Ten spin-polarized electrons on Haldane's sphere at 2l = 15 with gate-screened repulsion in graphene's n = 1 level

N = 10 spin-polarized electrons share the 16 orbitals of one Landau level on a sphere, a finite shell with l = 15/2. That is the value 2l = (3/2) N of the conjugate Laughlin ν = 2/3 state. With n_m the number of pairs of angular momentum 2l − m (m odd), and Haldane's pseudopotentials V_m as coefficients,
H = 0.4653 n₁ + 0.2528 n₃ + 0.1826 n₅ + 0.15 n₇ + 0.1316 n₉ + 0.1208 n₁₁ + 0.1148 n₁₃ + 0.1124 n₁₅.
These are the rounded values for 1/r − 1/√(r² + 100) (in units of e²/εℓ) in graphene's n = 1 level (equal parts of n = 0 and n = 1), with r the chord in magnetic lengths ℓ and radius √7. There is no neutralizing background. Bound the ground-state energy E.

Bounds are rounded outwards (lower ones down, upper ones up), and the certificate's constant down. Gaps come from the printed numbers.

The 8 numbers n_m ≥ 0 sum to 45. Spread evenly over the pair states they give 11.131, the mean energy of all 8,008 states. The occupations 0111110000111110 of the L_z orbitals give E ≤ 10.590. An unrestricted determinant (80 ms) gives E ≤ 10.499. The best vector in 338 occupation states (30 ms) gives E ≤ 10.296. Gaps to the best upper bound are given as shares of the 0.835 gained below that mean.

Minimizing ⟨H⟩ over mean n_m, under conditions that every state obeys, bounds E from below. The rank-k density multipole has the square G_k = 10 + 2 Σ R_k(m) n_m ≥ 0, where the 6j symbol in R_k(m) = 16(−1)^m{15/2 15/2 15−m; 15/2 15/2 k} makes it a polynomial in x = (15 − m)(16 − m)/127.5 − 1: R₁ = x, R₂ = (255 x² + 2 x − 85)/168. The six holes form h_m = n_m − (1/4) w_m ≥ 0 pairs in a channel of w_m states, so n₁ ≥ 29/4, n₃ ≥ 25/4, n₅ ≥ 21/4 and so on.
With G₁ alone, the minimum 8.445 has n₃ = 75/23 and n₅ = 960/23, where R₁ ≈ 0.224, −0.137 and G₁ = 0. Dually, with rounded multipliers, every V_m ≥ 0.2093 + 0.1946 R₁, and Σ R_k n_m ≥ −5, so E ≥ 45·0.2093 − 5·0.1946 ≥ 8.445.
With G₁ and G₂ alone, the minimum 9.444 has n₃ ≈ 27.72, n₅ ≈ 7.06 and n₁₅ = 225/22, where R₂ ≈ −0.427, −0.479, 1.000 and G₁ = G₂ = 0. Dually, again with rounded multipliers, every V_m ≥ 0.2373 + 0.1859 R₁ + 0.0610 R₂, so E ≥ 45·0.2373 − 5·0.2469 ≥ 9.444.
With G₁, …, G₃ alone, the minimum 10.006 has n₁ ≈ 4.13, n₃ ≈ 22.56, n₉ ≈ 15.81 and n₁₁ ≈ 2.50, where R₃ ≈ −0.282, −0.334, 0.268, −0.221 and G₁ = G₂ = G₃ = 0.
With G₁, …, G₄ alone, the minimum 10.013 has n₁ ≈ 4.21, n₃ ≈ 22.33, n₇ ≈ 0.0200, n₉ ≈ 17.40 and n₁₅ ≈ 1.04, where R₄ ≈ −0.470, 0.162, −0.156, −0.441, 1.000 and G₁ = G₂ = G₃ = G₄ = 0.
Each row gives the bound, and the multipole that its minimum violates most, both from unrounded n_m.
conditions | E ≥ | gap | worst multipole | time
G_k, k ≤ 1 | 8.445 | 222% | G₂ = −33 | <1 ms
G_k, k ≤ 2 | 9.444 | 102% | G₉ = −27 | <1 ms
G_k, k ≤ 3 | 10.006 | 35% | G₇ = −9.7 | <1 ms
G_k, k ≤ 4 | 10.013 | 34% | G₇ = −15 | <1 ms
G_k, k ≤ 5 | 10.013 | 34% | G₇ = −15 | 1 ms
G_k, k ≤ 6 | 10.013 | 34% | G₇ = −15 | 1 ms
G_k, k ≤ 8 | 10.063 | 28% | G₉ = −3.5 | 1 ms
G_k, k ≤ 10 | 10.104 | 23% | all ≥ 0 | 2 ms
all G_k, holes | 10.244 | 6.2% | all ≥ 0 | 4 ms
Onsager's choice, subtracting the potential's own multipole expansion, gives 10.026 (gap 32%).

A rounded certificate for the full linear program subtracts
0.0886 G₁ + 0.0265 G₂ + 0.0038 G₁₀ + 0.0042 G₁₁ + 0.1059 h₁ + 0.0038 h₉ + 0.0035 h₁₁
from H, leaving the constant −0.44300 and pair energies ≥ 0.23740. So E ≥ 45·0.23740 − 0.44300 ≥ 10.240. The best trial state's excess of 0.056 over that sits, by unrounded values, in G₂ (30%), G₁₁ (24%), G₁₀ (17%), h₉ (10%) and h₁₁ (8%), with the other 11% in smaller terms. The unrounded certificate, which isn't printed, proves the stronger 10.244.

For cubic O, O†O + OO† has no three-body part, so it constrains the n_m too. Its positivity for O = a†a†a† (T1: 18 blocks up to 3×3, 20 ms) gives 10.253 (gap 5.1%). Adding O = a†a†a (T2: 22 blocks up to 8×8, 70 ms) gives 10.284 (gap 1.4%). In all, 10.284 ≤ E ≤ 10.296, with the lower bound from the run with T2, whose own certificate isn't printed.

The mean n_m at each optimum, and the structure factor from all the unrounded n_m (uncertified):
m | x | spread evenly | linear program | + T1, T2 | best trial
1 | 0.65 | 10.88 | 7.25 | 7.25 | 7.27
3 | 0.22 | 9.38 | 10.27 | 11.88 | 12.19
5 | −0.14 | 7.88 | 13.31 | 9.41 | 8.66
7 | −0.44 | 6.38 | 4.33 | 5.93 | 6.07
9 | −0.67 | 4.88 | 3.25 | 4.33 | 4.76
11 | −0.84 | 3.38 | 2.25 | 3.30 | 3.49
13 | −0.95 | 1.88 | 2.99 | 2.42 | 2.12
15 | −1.00 | 0.38 | 1.35 | 0.48 | 0.45
G_k/10 for k = 1, …, 12, linear program: 0, 0, 0.17, 1.69, 0.23, 0.52, 0.47, 0.93, 0.22, 0, 0, 0.40.
+ T1, T2: 0.00, 0.05, 0.33, 1.07, 0.77, 0.61, 0.47, 0.36, 0.28, 0.19, 0.29, 0.34.
Best trial: 0.00, 0.06, 0.36, 0.94, 0.88, 0.64, 0.42, 0.30, 0.24, 0.25, 0.32, 0.38.

Adding ⟨H⟩ ≤ 10.296 and extremizing each quantity proves that every ground state has 7.25 ≤ ⟨n₁⟩ ≤ 7.37, 11.50 ≤ ⟨n₃⟩ ≤ 12.42, 7.83 ≤ ⟨G₄⟩ ≤ 12.48 and G₁ ≤ 0.126. As L(L + 1) = 63.75 G₁, its angular momentum is L ≤ 2, out of a possible 30.